The spin of six strongly repelling electrons on a seven-site cluster with 12 bonds

The seven sites have one orbital each, and the 12 bonds are 1–2–3–4–5–6, 1–7, 2–6, 2–7, 3–6, 4–6, 4–7 and 5–7. The Hamiltonian is H = −t Σ hᵢⱼ + U Σ nᵢ↑nᵢ↓, where hᵢⱼ = Σσ (c†ᵢσ cⱼσ + h.c.) hops along a bond. Here t = −1, so energies are in units of |t|.

This finite Hubbard model holds six electrons, and E(S) is its lowest energy with total spin S. Which spin does the ground state have at large U, and from which U on can that be proved?

Each U that suffices for the proof is rounded up, as are bounds marked ≤, and any U up to which a trial state wins is rounded down. Ratios and percentages come from the printed numbers.

The one-electron levels are −2.2469796, −1.5959176, −1.1668270, −0.5549581, 0.8019377, 1.2088336 and 3.5539110. The fully polarized state fills the lowest six, for an energy of −3.5539 at any U. There is one hole, and the product of the matrix elements −t is positive around every loop, so Nagaoka's theorem puts that state among the lowest at U = ∞. Let T be the hopping, P project on states with no doubly occupied site, and Q = 1 − P. At U = ∞ only PTP is left.

S | multiplets in P | in Q | lowest of T | lowest of PTP
0 | 35 | 455 | −10.0194 | −3.0135
1 | 63 | 525 | −9.4076 | −3.2370
2 | 35 | 105 | −7.0097 | −3.4759
3 | 7 | 0 | −3.5539 | −3.5539

The septet wins at U = ∞, and since that state feels no repulsion, its energy E* ≈ −3.5539 is an upper bound at every U. For another spin, let γ be the height of PTP above E*, and κ the depth of T below E*, so that Q(H − E*)Q ≥ U − κ. With B = QTP, the Schur complement shows that this spin lies above E* once U > κ + ‖B(PTP − E*)⁻¹B†‖, and more crudely once U > κ + ‖B‖²/γ. For S = 2 the crude value is about 3.4558 + 15.20/0.0780. Keeping all of QHQ gives the exact U at which the spin passes E*. Each value is rounded up and verified (0.3 s in all), and covers every larger U.

S | κ | γ | ‖B‖² | U that suffices: crude | with the resolvent | with all of QHQ
0 | 6.4655 | 0.5404 | 25.61 | 53.9 | 34.3 | 27.2
1 | 5.8537 | 0.3169 | 22.57 | 77.1 | 39.9 | 33.6
2 | 3.4558 | 0.0780 | 15.20 | 199 | 53.1 | 48.8

So the ground state is a septet for every U ≥ 48.8. The crude test asks for 4.1 times that, and the resolvent for 1.09 times. Trial states show where full polarization fails. Moving the top electron to the lowest orbital with its spin reversed gains 3.4558, and costs U times the double occupancy Σ⟨nᵢ↑⟩⟨nᵢ↓⟩ = 2×0.6968×0.2716 + 2×0.8223×0.0538 + 2×0.7043×0.1746 ≈ 0.713. A Gutzwiller factor g on the doubly occupied amplitudes trades one for the other.

g | ⟨T⟩ − E* ≤ | double occupancy ≤ | beats E* for U <
1 | −3.4558 | 0.71295 | 4.84
0.7 | −3.2747 | 0.54894 | 5.96
0.5 | −2.7679 | 0.38306 | 7.22
0.3 | −1.6696 | 0.18269 | 9.13
0.2 | −0.8593 | 0.09037 | 9.50
0.1 | 0.0693 | 0.02424 | never

The best state with one reversed spin beats E* up to U = 48.7. The threshold for full polarization therefore lies between 48.7 and 48.8. The table's best Gutzwiller state gets to 19% of the latter. Uncertified values of E(S) − E*, for the spins that depend on U, are:

U | S = 0 | S = 1 | S = 2
1 | −5.263 | −4.779 | −2.787
2 | −4.274 | −3.859 | −2.217
5 | −2.356 | −2.033 | −1.114
10 | −1.030 | −0.864 | −0.422
20 | −0.219 | −0.236 | −0.120
50 | 0.274 | 0.109 | 0.002
100 | 0.424 | 0.216 | 0.040

Other electron numbers N < 7 go the same way.

N | E* | other S | κ | γ | ‖B‖² | U with the resolvent | with all of QHQ
2 | −3.8429 (S = 1) | 0 | 0.6511 | 0.2010 | 14.51 | 15.1 | 10.6
3 | −5.0097 (S = 3/2) | 1/2 | 1.0802 | 0.2850 | 16.21 | 16.5 | 12.2
4 | −5.5647 (S = 2) | 0 | 2.1211 | 0.2114 | 22.46 | 30.7 | 25.9
4 | the same | 1 | 1.6920 | 0.2342 | 16.88 | 22.9 | 18.6
5 | −5.2119 (S = 1/2) | 3/2 | 2.5998 | 0.0840 | 16.57 | 78.7 | 74.2
5 | the same | 5/2 | −0.4492 | 0.4492 | 0.00 | 0 | 0